7 to 22 fermions held together by a power-law potential

N identical fermions move in the three-dimensional continuum at zero total momentum, with H = Σpᵢ²/2m + Σv(rᵢⱼ) over all pairs and v(r) = r^(3/2). Units are ħ = m = 1. They have four spin states. Bound the bottom E of the spectrum when these hold 2 + 2 + 2 + 1, 4 + 3 + 2 + 1, 12 + 3 + 2 + 1 or 9 + 9 + 2 + 2 particles.

Bounds are rounded outwards (lower ones down, upper ones up), with each boson energy in the summary rounded up. Gaps come from the printed numbers.

Pairs. At zero total momentum H is the sum over pairs of ap² + v with a = 2/N (Hall–Post), so an even pair is above that operator's lowest even level, and an odd pair above its lowest odd one. Even pairs outnumber odd ones by at most Σ(column − row) over the Young diagram whose columns are the spin populations.
Stars. H is also half the sum, over each choice of a central particle, of the others moving independently around it in ap² + v with a = 1/(N − 1) (Lévy-Leblond). They must fill its levels by Pauli's rule. Let Fₙ be the sum of the lowest n states; labels such as 1p count the levels within a partial wave. A spin state with n particles then contributes [(N − n)Fₙ + nFₙ₋₁]/2.
Upper bounds come from determinants of oscillator orbitals, the lowest being exp(−r²/2s), filled in the order x, y, z, xx, xy, xz, yy, …. With Q quanta, their internal kinetic energy is (Q + (3/2)(N − 1))/2s, and their potential energy is a sum of Talmi integrals Iₖ, the means of v in the densities r²ᵏ exp(−r²/2s). As v is concave in r², any tangent α + λr² lies above it, and that solvable problem bounds E from the same side (envelope theory).

N = 2 + 2 + 2 + 1. At a = 2/7 the even and odd levels are at least 1.583 and 2.484. The diagram gives 6, so on average at least 7.5 of the 21 pairs are odd, and E ≥ 13.5 × 1.583 + 7.5 × 2.484 ≥ 40.00. At a = 1/6 the lowest states are at or above 1.256 (1s) and 1.972 (1p ×3), so E ≥ 7.5 F₂ + 6 F₁ = 7.5 × 3.228 + 6 × 1.256 ≥ 31.74. The determinant has Q = 3 and ⟨H⟩ = 6/s + (51/4)I₀ + 6I₁ + (9/4)I₂. At s = 0.328, I₀, I₁, … ≈ 0.9319, 1.398, 1.817, so ⟨H⟩ ≈ 18.29 + 24.36 and E ≤ 42.65. The tangent at r = 1.13 has α ≈ 0.30030 and λ ≈ 0.70554, so E ≤ 21α + 12√(14λ) ≤ 44.03.

N = 4 + 3 + 2 + 1. At a = 1/5 the even and odd levels are at least 1.358 and 2.132. The diagram gives 0, so on average at least 22.5 of the 45 pairs are odd, and E ≥ 22.5 × 1.358 + 22.5 × 2.132 ≥ 78.52. At a = 1/9 the lowest states are at or above 1.056 (1s) and 1.657 (1p ×3), so E ≥ 3 F₄ + 5.5 F₃ + 5.5 F₂ + 5.5 F₁ = 3 × 6.027 + 5.5 × 4.370 + 5.5 × 2.713 + 5.5 × 1.056 ≥ 62.84. The determinant has Q = 6 and ⟨H⟩ = 9.75/s + (79/4)I₀ + (41/2)I₁ + (19/4)I₂. At s = 0.27, I₀, I₁, … ≈ 0.805344, 1.20802, 1.57042, so ⟨H⟩ ≈ 36.1111 + 48.1294 and E ≤ 84.25. The tangent at r = 1.07 has α ≈ 0.27670 and λ ≈ 0.72505, so E ≤ 45α + 19.5√(20λ) ≤ 86.71.

N = 12 + 3 + 2 + 1. At a = 1/9 the even and odd levels are at least 1.056 and 1.657. The diagram gives −60, so on average at least 106.5 of the 153 pairs are odd, and E ≥ 46.5 × 1.056 + 106.5 × 1.657 ≥ 225.5. At a = 1/17 the lowest states are at or above 0.804 (1s), 1.262 (1p ×3), 1.658 (2s), 1.694 (1d ×5) and 2.068 (2p ×3), so E ≥ 3 F₁₂ + 6 F₁₁ + 7.5 F₃ + 9.5 F₂ + 9.5 F₁ = 3 × 18.854 + 6 × 16.786 + 7.5 × 3.328 + 9.5 × 2.066 + 9.5 × 0.804 ≥ 209.5. The determinant has Q = 24 and ⟨H⟩ = 24.75/s + (67/2)I₀ + (5771/64)I₁ − (269/8)I₂ + (2363/32)I₃ − 26I₄ + (967/64)I₅. At s = 0.201, I₀, I₁, … ≈ 0.64544, 0.96816, 1.2586, 1.5283, 1.7830, 2.0262, so ⟨H⟩ ≈ 123.13 + 163.71 and E ≤ 286.9. The tangent at r = 1.07 has α ≈ 0.2767 and λ ≈ 0.7251, so E ≤ 153α + 49.5√(36λ) ≤ 295.3.

N = 9 + 9 + 2 + 2. At a = 1/11 the even and odd levels are at least 0.969 and 1.521. The diagram gives −55, so at least 143 of the 231 pairs are odd, and E ≥ 88 × 0.969 + 143 × 1.521 ≥ 302.7. At a = 1/21 the lowest states are at or above 0.734 (1s), 1.152 (1p ×3), 1.514 (2s) and 1.547 (1d ×5), so E ≥ 13 F₉ + 9 F₈ + 20 F₂ + 2 F₁ = 13 × 11.892 + 9 × 10.345 + 20 × 1.886 + 2 × 0.734 ≥ 286.8. The determinant has Q = 28 and ⟨H⟩ = 29.75/s + (115/2)I₀ + 112I₁ − I₂ + 52I₃ + (21/2)I₄. At s = 0.179, I₀, I₁, … ≈ 0.5917, 0.8875, 1.154, 1.401, 1.635, so ⟨H⟩ ≈ 166.2 + 222.3 and E ≤ 388.5. The tangent at r = 0.993 has α ≈ 0.2474 and λ ≈ 0.7526, so E ≤ 231α + 59.5√(44λ) ≤ 399.6.

Summary. The first bound puts every pair in the even level. The gap is between the best lower bound and the upper one, relative to the trial state's kinetic energy.
N | no Pauli rule | parity | stars | upper bound | gap
2 + 2 + 2 + 1 | 33.24 | 40.00 | 31.74 | 42.65 | 14% (parity)
4 + 3 + 2 + 1 | 61.11 | 78.52 | 62.84 | 84.25 | 16% (parity)
12 + 3 + 2 + 1 | 161.5 | 225.5 | 209.5 | 286.9 | 50% (parity)
9 + 9 + 2 + 2 | 223.8 | 302.7 | 286.8 | 388.5 | 52% (parity)
Subtracting the energy of a Gaussian state of as many bosons proves that antisymmetry costs at least 40.00 − 33.28 = 6.72 for N = 7, 78.52 − 61.19 = 17.33 for N = 10, 225.5 − 161.8 = 63.7 for N = 18 and 302.7 − 224.1 = 78.6 for N = 22.